Forces and potentials from energy bounds for ¹Σg⁺, ³Σu⁺ and ¹Σu⁺ in two electrons on three charges 3/4 (line, R = 2 bohr)

Two electrons move in the continuum around fixed point charges: X(1), X(2) and X(3) lie on a line in that order, with spacing R, where R = 2. In atomic units Ĥ = h₁ + h₂ + 1/r₁₂, with h = −∇²/2 − (3/4)/r_X(1) − (3/4)/r_X(2) − (3/4)/r_X(3). Energies omit the Coulomb energy among the centres, 2·(9/16)/2 + (9/16)/4 = 0.703125. The point group is D∞h, of whose rotations about the z axis only multiples of 45° are used to sort the states. In each of the sectors ¹Σg⁺ (totally symmetric), ³Σu⁺ (transforming like z) and ¹Σu⁺, the levels are E₀ ≤ E₁ ≤ …, with each multiplet counted once. What does an enclosure of E₀ prove about the exact state?

Bounds are rounded outwards (lower ones and ρ down, upper ones up), and the factor 2λ + 2c − s is rounded up. Relative widths come from the printed numbers.

Certified lower bounds on the levels of h include −1.0136 (1σg), −0.7174 (1σu), −0.4352 (2σg), −0.2841 (2σu) and −0.1670 (3σu). Their sums bound the levels of Ĥ, as the repulsion is positive. Bazley's projection, 1/r₁₂ ≥ (Q r₁₂ Q)⁻¹ with Q spanned by the pairs of 43 orbitals, restores part of it:

sector | some low configurations without repulsion | Bazley's E₀ ≥ | Bazley's E₁ ≥
¹Σg⁺ | (1σg)² −2.0272, 1σg 2σg −1.4488, (1σu)² −1.4348 | −1.5638 | −1.1644
³Σu⁺ | 1σg 1σu −1.7310, 1σg 2σu −1.2977, 1σg 3σu −1.1806 | −1.4242 | −1.1356
¹Σu⁺ | 1σg 1σu −1.7310, 1σg 2σu −1.2977, 1σg 3σu −1.1806 | −1.2860 | −1.1356

A normalized ψ of K correlated Gaussians has λ = ⟨Ĥ⟩ and r = (Ĥ − λ)ψ. Even with half its kinetic energy, h is certified to stay above −1.37. So with T the electrons' kinetic energy and any s > 0, Ĥ + c ≥ (T + s)/2 for c = 2.74 + s/2. Given ρ ≤ E₁ and μ ≥ ⟨r|(Ĥ + c)⁻¹|r⟩, the weighted Temple inequality bounds λ − E₀ by ε = μ(ρ + c)/(ρ − λ). Where Bazley's bound on E₀ is closer, ε is the distance to that. The part χ of ψ orthogonal to the exact state lies above ρ and has ⟨χ|Ĥ − E₀|χ⟩ ≤ ε, so ‖χ‖² ≤ b = ε/(ρ − λ) and ⟨χ|T|χ⟩ ≤ τ = 2ε + (2λ + 2c − s)b. By hydrogen's inequality ⟨χ|1/r|χ⟩ ≤ ‖χ‖‖∇χ‖, its 1/r₁₂ is at most √(bτ), and its Σ1/r over both electrons twice that. For an operator A ≥ 0, √⟨A⟩ obeys the triangle inequality, so the exact mean lies between the two values (√⟨ψ|A|ψ⟩ ± √⟨χ|A|χ⟩)², once the larger is divided by 1 − b. Each step is rounded outwards, with μ covering the rounding of λ, and each ± has one more unit in its last digit for the rounding of the root before it.

¹Σg⁺ has ρ = −1.165, s = 0.5 and c = 2.99. Some smaller bases give:

K | λ | μ | ε | b | τ | √(T in ψ) ± √τ | exact T
32 | −1.55387 | 0.000273 | 0.00129 | 0.00332 | 0.0105 | 0.841 ± 0.104 | [0.54, 0.90]
64 | −1.5539671 | 2.08×10⁻⁵ | 0.0000976 | 0.000251 | 0.000793 | 0.8407 ± 0.0283 | [0.659, 0.756]
128 | −1.55397384 | 1.56×10⁻⁶ | 0.00000732 | 1.89×10⁻⁵ | 5.97×10⁻⁵ | 0.84073 ± 0.00774 | [0.693, 0.720]

At K = 256 (81 s), λ = −1.553974315 and μ = 2.09×10⁻⁷. Rounding up, ε = 0.000000981, b = 0.000000981/0.388974315 = 2.53×10⁻⁶, τ = 2·0.000000981 + 2.38·2.53×10⁻⁶ = 7.99×10⁻⁶ and √(bτ) = 4.50×10⁻⁶.

A | mean in ψ | its root ± √(bound in χ) | exact mean | relative width
T | 0.706833 | 0.84073 ± 0.00284 | [0.7020, 0.7117] | 1.4%
1/r₁₂ | 0.393403 | 0.62722 ± 0.00214 | [0.3907, 0.3961] | 1.4%
Σ1/r_X(1) | 1.066775 | 1.03285 ± 0.00301 | [1.060, 1.074] | 1.3%
Σ1/r_X(2) | 1.405397 | 1.18549 ± 0.00301 | [1.398, 1.413] | 1.1%

³Σu⁺ has ρ = −1.136, s = 0.5 and c = 2.99. Some smaller bases give:

K | λ | μ | ε | b | τ | √(T in ψ) ± √τ | exact T
32 | −1.42185 | 0.000180 | 0.00117 | 0.00410 | 0.0132 | 0.929 ± 0.116 | [0.66, 1.10]
64 | −1.421913 | 1.59×10⁻⁵ | 0.000104 | 0.000364 | 0.00117 | 0.9292 ± 0.0344 | [0.80, 0.93]
128 | −1.42191868 | 1.23×10⁻⁶ | 0.00000798 | 2.80×10⁻⁵ | 8.99×10⁻⁵ | 0.92921 ± 0.00950 | [0.845, 0.882]

At K = 256 (86 s), λ = −1.42191905 and μ = 1.80×10⁻⁷. Rounding up, ε = 0.00000117, b = 0.00000117/0.28591905 = 4.10×10⁻⁶, τ = 2·0.00000117 + 2.64·4.10×10⁻⁶ = 1.32×10⁻⁵ and √(bτ) = 7.36×10⁻⁶.

A | mean in ψ | its root ± √(bound in χ) | exact mean | relative width
T | 0.863429 | 0.92921 ± 0.00365 | [0.856, 0.871] | 1.7%
1/r₁₂ | 0.287529 | 0.53622 ± 0.00273 | [0.2846, 0.2905] | 2.1%
Σ1/r_X(1) | 1.123041 | 1.05974 ± 0.00385 | [1.114, 1.132] | 1.6%
Σ1/r_X(2) | 1.184420 | 1.08831 ± 0.00385 | [1.176, 1.193] | 1.4%

¹Σu⁺ has ρ = −1.136, s = 0.5 and c = 2.99. Some smaller bases give:

K | λ | μ | ε | b | τ | √(T in ψ) ± √τ | exact T
32 | −1.27498 | 0.000539 | 0.00720 | 0.0519 | 0.167 | 0.864 ± 0.410 | [0.2, 1.8]
64 | −1.275178 | 4.89×10⁻⁵ | 0.000652 | 0.00469 | 0.0151 | 0.864 ± 0.124 | [0.54, 0.99]
128 | −1.2751948 | 4.28×10⁻⁶ | 0.0000571 | 0.000411 | 0.00132 | 0.8637 ± 0.0365 | [0.68, 0.82]

At K = 256 (76 s), λ = −1.27519614 and μ = 6.60×10⁻⁷. Rounding up, ε = 0.00000880, b = 0.00000880/0.13919614 = 6.33×10⁻⁵, τ = 2·0.00000880 + 2.93·6.33×10⁻⁵ = 0.000204 and √(bτ) = 0.000114.

A | mean in ψ | its root ± √(bound in χ) | exact mean | relative width
T | 0.74599 | 0.8637 ± 0.0144 | [0.721, 0.772] | 6.8%
1/r₁₂ | 0.36116 | 0.6010 ± 0.0108 | [0.348, 0.375] | 7.5%
Σ1/r_X(1) | 0.96926 | 0.9845 ± 0.0152 | [0.939, 1.000] | 6.3%
Σ1/r_X(2) | 1.23794 | 1.1126 ± 0.0152 | [1.204, 1.273] | 5.6%

The total energy E is E₀ ∈ [λ − ε, λ] plus the centres' own [0.7031, 0.7032]. The virial theorem gives the force on a uniform stretch, −R dE/dR = E + ⟨T⟩:

state | E | E + ⟨T⟩ | dE/dR | the frame tends to
¹Σg⁺ | [−0.8509, −0.8507] | [−0.1489, −0.1390] | [0.0695, 0.0745] | shrink
³Σu⁺ | [−0.7189, −0.7187] | [0.1371, 0.1523] | [−0.0762, −0.0685] | expand
¹Σu⁺ | [−0.5722, −0.5719] | [0.1488, 0.2001] | [−0.101, −0.074] | expand

The exact means are ordered as follows.
T: ¹Σg⁺ < ¹Σu⁺ < ³Σu⁺
1/r₁₂: ³Σu⁺ < ¹Σu⁺ < ¹Σg⁺
Σ1/r_X(1): ¹Σu⁺ < ¹Σg⁺ < ³Σu⁺
Σ1/r_X(2): ³Σu⁺ < ¹Σu⁺ < ¹Σg⁺